Bounding an observable with 2-RDM conditions: 6 electrons in 5 orbitals of formyl fluoride with its C–H bond stretched to 2.35 Å

Formyl fluoride (CHFO, SMILES O=CF), with its C–H bond stretched from 1.10 to 2.35 Å. Bond lengths in Å: O–C 1.17. We keep 6 electrons in 5 atom-centred combinations of RHF/def2-SVP orbitals, and freeze the other 18. They are 1 = p(F), 2 = p(O), 3 = p(C), 4 = sp(C→H), 5 = s(H).

H = Σ h_pq E_pq + ½ Σ (pq|rs)(E_pq E_rs − δ_qr E_ps), where E_pq = a_p†a_q + b_p†b_q, and a and b annihilate up and down electrons. Our bounds are for this finite model, defined by these rounded integrals, with h_pq = h_qp, (pq|rs) = (qp|rs) = (rs|pq) and all others zero. All energies are in millihartree.
h11 = −2637, h22 = −2172, h33 = −2312, h44 = −2359, h55 = −1590, h12 = 8, h13 = −98, h23 = −162, h45 = −32
(11|11) = 921, (11|22) = 235, (11|33) = 352, (11|44) = 334, (11|55) = 198, (22|22) = 829, (22|33) = 390, (22|44) = 337, (22|55) = 199, (33|33) = 658, (33|44) = 563, (33|55) = 235, (44|44) = 666, (44|55) = 284, (55|55) = 564
(13|13) = 4, (14|14) = 2, (15|15) = 2, (23|23) = 7, (24|24) = 3, (25|25) = 2, (34|34) = 70, (35|35) = 1, (45|45) = 7
(11|12) = 9, (11|13) = −10, (11|23) = −6, (11|45) = −21, (22|12) = 5, (22|13) = −6, (22|23) = −10, (22|45) = −25, (33|12) = −2, (33|13) = −6, (33|23) = −2, (33|45) = −12, (44|12) = −1, (44|13) = −7, (44|23) = −12, (44|45) = −5, (55|13) = −1, (55|23) = −3, (55|45) = −1
(12|13) = −1, (12|23) = −1, (12|45) = −1, (13|23) = −1, (13|45) = 1, (14|15) = −2, (14|34) = −3, (15|34) = 1, (23|45) = 1, (24|25) = −2, (24|34) = −7, (25|34) = 1, (34|35) = 2

We want two-sided bounds on A = S3·S5, the spin correlation of p(C) and s(H), in the lowest singlet. Which conditions matter for it? The variational 2-RDM (two-electron reduced density matrix) lower bound, or bootstrap, is a semidefinite program. Its unknowns are the one- and two-body moments (expectation values), and it minimizes ⟨H⟩ under conditions that the true state meets. The moments that it finds, the minimizer, need not be those of any state. They can be taken real, and averaged over spin rotations and the changes of orbitals' signs that leave H unchanged. We start with the sum rules ⟨N⟩ = 6, ⟨E_pq N⟩ = 6⟨E_pq⟩ and ⟨S²⟩ = 0, and with ⟨O†O⟩ ≥ 0 for every O that removes two electrons (the P condition), adds two (Q) or moves one (G). To bound A, we minimize ⟨A⟩ or ⟨−A⟩ instead, with the ceiling ⟨H⟩ ≤ −9013.06, which is just above the energy of the trial state. At each step we try further conditions, going on to larger ones, up to a limit, if none gains much. We shortlist them by their results, and from that list keep the cheapest that narrows the range at least two thirds as much as the best. Tables also give the gain in the energy bound.

For orbital 1, say, α1 = a1†a1, β1 = b1†b1, α1′ = 1 − α1, n1 = E11, m1 = 2 − n1, q1 = n1 − 1, S1 is its spin, and s1 projects on single occupation. A configuration lists the number of electrons in each orbital. We compare with a trial state, here the lowest singlet eigenvector, at −9013.063. Its main configurations, with their weights rounded down, are 21111 43.4%, 22011 25.2%, 21120 7.0%, 22020 6.3%, 21102 4.2%, 20211 3.4%. Numbers are computed in floating point unless they are called proved. Proved bounds are rounded outwards. Unproved energies and gains can be off by 1 in their last digit, as we round them so that they add up. Working uses the printed numbers, an expectation value given without working uses the unrounded moments, and a 0 may be a small number rounded.

The trial state has ⟨A⟩ = −0.0471. Adding λA to H, made Hermitian, would change its energy by λ⟨A⟩ − ½χλ² to second order, with χ = 0.453 per hartree. So actual states with a small extra energy g can shift ⟨A⟩ by about √(2χg). P, Q and G bound the energy by −9016.782, which is g = 3.722 below the ceiling, and that suggests a range of ±0.0581. Diagonalizing H + λA for all λ shows that actual singlet states within that g shift it by −0.0617 and +0.0542 at most.

Step 1. The range is −0.1053 to −0.0040, a width of 0.1013. We always look at the end that is further from the trial state's value. Here that is the lower end, the minimizer of ⟨A⟩. We show a few of the moments, rounded, in units of 10⁻⁴. We mostly pick ones that differ a lot from the trial state's, or that A or a test below depends on.
moment | meaning | trial state | minimizer
s2 | p(O) singly occupied | 5778 | 6081
s5 | s(H) singly occupied | 7799 | 7975
S2·S4 | spin correlation of p(O) and sp(C→H) | −467 | −1043
S3·S5 | spin correlation of p(C) and s(H) | −471 | −1053
E43² | a pair from p(C) to sp(C→H) | −106 | −223
E42E53 | electrons from p(O) to sp(C→H) and from p(C) to s(H) | 185 | 489
E43E53 | electrons from p(C) to sp(C→H) and from p(C) to s(H) | −129 | −352
Against the trial state, the minimizer changes the terms of H that move no electrons by −17.60. Among the others, it saves most on moving a pair from p(C) to sp(C→H) (−0.82).

To find the numbered tests, we scan thousands of simple inequalities at the minimizer, and pick a few that it breaks, favouring short ones with a large estimated gain.

Erdahl's T1 condition is ⟨O†O + OO†⟩ ≥ 0 for any sum O of products of three annihilators. The three-body terms cancel.
(1) This tests the amplitude for moving two electrons from p(C) to sp(C→H) and s(H) with the T1 operators u = a4a5b5 and v = a3b3a5, writing (u,v) for ⟨u†v + vu†⟩.
(u,u) = ⟨α4α5β5 + α4′α5′β5′⟩ = ⟨½ − ½ s5 + ½ q4q5⟩ = 5000 − ½(7975) + ½(−2027) = −1, which is already impossible
(v,v) = ⟨α3β3α5 + α3′β3′α5′⟩ = ⟨½ − ½ s3 + ½ q3q5⟩ = 5000 − ½(6174) + ½(432) = 2129
(u,v) = ⟨−a4†b5†b3a3⟩ = ⟨−½ E43E53⟩ = −½(−352) = 176
For O = 17u − v, (O,O) = 289(−1) + 2129 − 34(176) = −4144, which is impossible. The trial state gives 1264.

T2 is like T1, but for products of a creator followed by two annihilators.
(2) This tests the amplitude for moving two electrons from p(O) and p(C) to sp(C→H) and s(H) with the T2 operators u = b2†a4a5, v = b2†a2a3 and w = b5†a3a4.
(u,u) = ⟨β2′α4α5 + β2α4′α5′⟩ = ⟨¼ − ¼ q2q4 − ¼ q2q5 + ¼ q4q5 + ⅓ S2·S4 + ⅓ S2·S5 + ⅓ S4·S5⟩ = 2500 − ¼(473) − ¼(−461) + ¼(−2027) + ⅓(−1043) + ⅓(819) + ⅓(−5754) ≈ −2.4, which is already impossible
(v,v) = ⟨α2β2′α3 + α2′β2α3′⟩ = ⟨½ s2 + ⅔ S2·S3⟩ = ½(6081) + ⅔(−4110) = 300.5
(w,w) = ⟨α3α4β5′ + α3′α4′β5⟩ = ⟨¼ + ¼ q3q4 − ¼ q3q5 − ¼ q4q5 + ⅓ S3·S4 + ⅓ S3·S5 + ⅓ S4·S5⟩ = 2500 + ¼(−437) − ¼(432) − ¼(−2027) + ⅓(839) + ⅓(−1053) + ⅓(−5754) ≈ 800
(u,v) = ⟨a4†a5†a3a2⟩ = ⟨⅙ E42E53 − ⅙ E52E43⟩ = ⅙(489) − ⅙(120) = 61.5
(u,w) = ⟨a5†b5†b2a3⟩ = ⟨½ E52E53⟩ = ½(154) = 77
(v,w) = ⟨a2†b5†b2a4⟩ = ⟨⅙ E54 + ⅙ E54q2 + ⅓ E24E52⟩ = ⅙(7754) + ⅙(2753) + ⅓(−5370) ≈ −39
For O = 12u − 2v − w, (O,O) = 144(−2.4) + 4(300.5) + 800 − 48(61.5) − 24(77) + 4(−39) ≈ −3300, which is impossible. The trial state gives 1186.

(3) X = q2 + q3, the electrons in p(O) and p(C) less 2, takes integer values, so X² ≥ X.
⟨X⟩ = ⟨q2 + q3⟩ = 723
⟨X²⟩ = ⟨2 − s2 − s3 + 2 q2q3⟩ = 710
⟨½X(X − 1)⟩ = ½(710) − ½(723) = −6.5, which is impossible. The trial state gives 7.5.

Braces limit O to some orbitals. Three sets in braces give the orbitals for each of O's three factors. Doublet or quartet limits O to that spin. We can ask that a few orbitals have a positive reduced density matrix, with only the electron numbers and spins that the other orbitals can complete. Its higher moments are new unknowns, shared with any other condition on those orbitals. The Brillouin conditions are ⟨[H, E_pq]⟩ = 0, which holds in any eigenstate.
A condition's cost is its number of Lagrange multipliers: one for an equation or inequality, and r(r + 1)/2 for each spin block with r rows, which makes 1000 for P, Q and G.
To search for good orbitals for a type of condition, we estimate the gains of many choices for the end that we look at, solve with up to three of the most promising, and list the best for that end. Other candidates may just take the orbitals of a numbered test. In all we solve with 15 conditions, and list 10.
condition | cost | energy gain | least ⟨A⟩ | greatest ⟨A⟩ | width
(2) alone | 1 | 0.300 | −0.1025 | −0.0040 | 0.0985
(3) alone | 1 | 0.008 | −0.1052 | −0.0041 | 0.1011
T1 on {4,5} | 3 | 0.022 | −0.1046 | −0.0041 | 0.1005
(2) with any coefficients | 6 | 0.439 | −0.1021 | −0.0049 | 0.0972
Brillouin conditions | 10 | 0.000 | −0.1050 | −0.0040 | 0.1010
(3) for every choice of orbitals | 10 | 0.008 | −0.1052 | −0.0041 | 0.1011
density matrix of {1,2} | 15 | 0.002 | −0.1053 | −0.0041 | 0.1012
quartet T2 on {2,3,4}†{2,5}{4,5} | 45 | 1.538 | −0.0989 | −0.0073 | 0.0916
T2 on {1,2,3}†{5}{4,5} | 51 | 1.794 | −0.0957 | −0.0079 | 0.0878
(1) for every choice of orbitals | 60 | 0.342 | −0.1029 | −0.0051 | 0.0978
The Brillouin conditions close 0% of the energy gap, and under 1% of the range. We keep quartet T2 on {2,3,4}†{2,5}{4,5}.

Step 2. We look at the lower end, the minimizer of ⟨A⟩.
moment | meaning | trial state | minimizer
q3q5 | excess electrons in p(C) times excess electrons in s(H) | 431 | 469
S2·S4 | spin correlation of p(O) and sp(C→H) | −467 | −943
S3·S5 | spin correlation of p(C) and s(H) | −471 | −989
E21 | an electron from p(F) to p(O) | −2089 | −2116
E43² | a pair from p(C) to sp(C→H) | −106 | −201

(4) This tests the amplitude for moving an electron from p(F) to p(C) with the T2 operators u = b5†a2a3, v = b5†a1a2 and w = b3†a2a4.
(u,u) = ⟨α2α3β5′ + α2′α3′β5⟩ = ⟨¼ + ¼ q2q3 − ¼ q2q5 − ¼ q3q5 + ⅓ S2·S3 + ⅓ S2·S5 + ⅓ S3·S5⟩ = 175
(v,v) = ⟨α1α2β5′ + α1′α2′β5⟩ = ⟨¼ + ¼ q2 − ¼ q5 − ¼ m1q2 + ¼ m1q5 − ¼ q2q5 + ⅓ S1·S2 + ⅓ S1·S5 + ⅓ S2·S5⟩ = 3678
(w,w) = ⟨α2β3′α4 + α2′β3α4′⟩ = ⟨¼ − ¼ q2q3 + ¼ q2q4 − ¼ q3q4 + ⅓ S2·S3 + ⅓ S2·S4 + ⅓ S3·S4⟩ = 2260
(u,v) = ⟨−a3†a1α2 + a3†a1β5⟩ = ⟨⅙ E31 − ⅙ E31q2 + ⅓ E31q5 + ⅙ E21E32 + ⅙ E51E35⟩ = −814
(u,w) = ⟨−a4†b5†b3a3⟩ = ⟨−½ E43E53⟩ = 115
(v,w) = ⟨a4†b5†b3a1⟩ = ⟨⅓ E41E53 + ⅙ E51E43⟩ = 53
For O = 18u + 4v − w, (O,O) = 324(175) + 16(3678) + 2260 + 144(−814) − 36(115) − 8(53) = −3972, which is impossible. The trial state gives 2009.

We solve with 11 conditions, and list 6.
condition | cost | energy gain | least ⟨A⟩ | greatest ⟨A⟩ | width
(4) alone | 1 | 0.166 | −0.0966 | −0.0073 | 0.0893
quartet T2 on {1,2} | 3 | 0.000 | −0.0989 | −0.0073 | 0.0916
(4) with any coefficients | 6 | 0.188 | −0.0964 | −0.0074 | 0.0890
Brillouin conditions | 10 | 0.006 | −0.0982 | −0.0073 | 0.0909
T2 on {2,3}†{4}{4,5} | 24 | 0.248 | −0.0975 | −0.0102 | 0.0873
density matrix of {3,4,5} | 91 | 1.119 | −0.0839 | −0.0193 | 0.0646
We keep the density matrix of {3,4,5}.

Step 3. We look at the lower end, the minimizer of ⟨A⟩.
moment | meaning | trial state | minimizer
S2·S4 | spin correlation of p(O) and sp(C→H) | −467 | −840
S3·S5 | spin correlation of p(C) and s(H) | −471 | −839
E43² | a pair from p(C) to sp(C→H) | −106 | −123
E32q4 | an electron from p(O) to p(C), times excess electrons in sp(C→H) | 606 | 746
E32q5 | an electron from p(O) to p(C), times excess electrons in s(H) | −606 | −749

(5) This tests the amplitude for moving a pair from sp(C→H) to s(H) with the T1 operators u = a2a5b5, v = a2a4b4 and w = a3a5b5.
(u,u) = ⟨α2α5β5 + α2′α5′β5′⟩ = ⟨½ − ½ s5 + ½ q2q5⟩ = 5000 − ½(7850) + ½(−526) = 812
(v,v) = ⟨α2α4β4 + α2′α4′β4′⟩ = ⟨½ − ½ s4 + ½ q2q4⟩ = 5000 − ½(7845) + ½(521) = 1338
(w,w) = ⟨α3α5β5 + α3′α5′β5′⟩ = ⟨½ − ½ s5 + ½ q3q5⟩ = 5000 − ½(7850) + ½(490) = 1320
(u,v) = ⟨a5†b5†b4a4⟩ = ⟨½ E54²⟩ = ½(1964) = 982
(u,w) = ⟨−a3†a2 + a3†a2α5 + a3†a2β5⟩ = ⟨½ E32q5⟩ = ½(−749) = −374.5
(v,w) = 0
For O = 4u − 3v + w, (O,O) = 16(812) + 9(1338) + 1320 − 24(982) + 8(−374.5) − 6(0) = −210, which is impossible. The trial state gives 343.

(6) This tests the amplitude for moving a pair from sp(C→H) to s(H) with the T2 operators u = E24a4, v = E25a5 and w = E34a4.
(u,u) = ⟨½ − ½ s4 − ½ q2q4⟩ = 5000 − ½(7845) − ½(521) = 817
(v,v) = ⟨½ − ½ s5 − ½ q2q5⟩ = 5000 − ½(7850) − ½(−526) = 1338
(w,w) = ⟨½ − ½ s4 − ½ q3q4⟩ = 5000 − ½(7845) − ½(−494) = 1324.5
(u,v) = ⟨½ E54²⟩ = ½(1964) = 982
(u,w) = ⟨−½ E32q4⟩ = −½(746) = −373
(v,w) = 0
For O = 11u − 8v + 3w, (O,O) = 121(817) + 64(1338) + 9(1324.5) − 176(982) + 66(−373) − 48(0) = −1040.5, which is impossible. The trial state gives 3783.

We solve with 15 conditions, and list 9.
condition | cost | energy gain | least ⟨A⟩ | greatest ⟨A⟩ | width
(6) alone | 1 | 0.014 | −0.0835 | −0.0196 | 0.0639
(5) with any coefficients | 6 | 0.045 | −0.0826 | −0.0202 | 0.0624
Brillouin conditions | 10 | 0.002 | −0.0838 | −0.0193 | 0.0645
T1 on {1,2,3} | 37 | 0.006 | −0.0836 | −0.0193 | 0.0643
T2 on {2,3}†{4,5}{4,5} | 39 | 0.288 | −0.0778 | −0.0233 | 0.0545
T1 on {2,3}{4,5}{4,5} | 39 | 0.372 | −0.0765 | −0.0250 | 0.0515
quartet T2 on {2,3,4} | 45 | 0.015 | −0.0831 | −0.0195 | 0.0636
T2 on {5}†{4,5}{1,2,3} | 99 | 0.036 | −0.0828 | −0.0202 | 0.0626
T1 on {4,5}{2,4,5}{3,4,5} | 115 | 0.374 | −0.0764 | −0.0250 | 0.0514
We keep T1 on {2,3}{4,5}{4,5}.

Step 4. We look at the lower end, the minimizer of ⟨A⟩.
moment | meaning | trial state | minimizer
S2·S4 | spin correlation of p(O) and sp(C→H) | −467 | −769
S3·S5 | spin correlation of p(C) and s(H) | −471 | −765
E32² | a pair from p(O) to p(C) | 2376 | 2326
E43² | a pair from p(C) to sp(C→H) | −106 | −117
E51E35 | electrons from p(F) to s(H) and from s(H) to p(C) | −1514 | −1629

(7) This tests the amplitude for moving an electron from p(F) to p(C) with the T2 operators u = b5†a2a3, v = b5†a4a5 and w = b5†a1a2.
(u,u) = ⟨α2α3β5′ + α2′α3′β5⟩ = ⟨¼ + ¼ q2q3 − ¼ q2q5 − ¼ q3q5 + ⅓ S2·S3 + ⅓ S2·S5 + ⅓ S3·S5⟩ = 194
(v,v) = ⟨α4α5β5′ + α4′α5′β5⟩ = ⟨½ s5 + ⅔ S4·S5⟩ = 94
(w,w) = ⟨α1α2β5′ + α1′α2′β5⟩ = ⟨¼ + ¼ q2 − ¼ q5 − ¼ m1q2 + ¼ m1q5 − ¼ q2q5 + ⅓ S1·S2 + ⅓ S1·S5 + ⅓ S2·S5⟩ = 3640
(u,v) = ⟨a4†a5†a3a2⟩ = ⟨⅙ E42E53 − ⅙ E52E43⟩ = 30
(u,w) = ⟨−a3†a1α2 + a3†a1β5⟩ = ⟨⅙ E31 − ⅙ E31q2 + ⅓ E31q5 + ⅙ E21E32 + ⅙ E51E35⟩ = −837
(v,w) = ⟨a4†a5†a2a1⟩ = ⟨⅙ E41E52 − ⅙ E51E42⟩ = 10
For O = 13u − 4v + 3w, (O,O) = 169(194) + 16(94) + 9(3640) − 104(30) + 78(−837) − 24(10) = −1596, which is impossible. The trial state gives 671.

We solve with 8 conditions, and list 5.
condition | cost | energy gain | least ⟨A⟩ | greatest ⟨A⟩ | width
(7) with any coefficients | 6 | 0.008 | −0.0762 | −0.0250 | 0.0512
Brillouin conditions | 10 | 0.006 | −0.0764 | −0.0252 | 0.0512
doublet T2 on {2,3}†{5}{2,3} | 36 | 0.010 | −0.0763 | −0.0252 | 0.0511
density matrix of {2,3,5} | 91 | 0.397 | −0.0646 | −0.0318 | 0.0328
quartet T2 on {2,3,4}†{2,4,5}{3,4,5} | 171 | 0.109 | −0.0729 | −0.0258 | 0.0471
We keep the density matrix of {2,3,5}.

T2′ extends T2 by letting each of its two squares add its own single annihilators, on any of the same orbitals, to O.
For comparison, we add whole conditions to P, Q and G in place of ours.
condition | cost | energy gap | width | width with the Brillouin conditions too
all of T1 | 875 | 0.421 | 0.0393 | 0.0393
all of T2′ | 10455 | 0.027 | 0.0105 | 0.0105

For the conditions that we kept, the Lagrange multipliers write A and −A as constants plus terms with nonnegative expectation values (sum-of-squares certificates, too long to print). Rounding them and the trial state, checking in exact arithmetic and rounding the result outwards proves −0.0647 ≤ ⟨A⟩ ≤ −0.0317.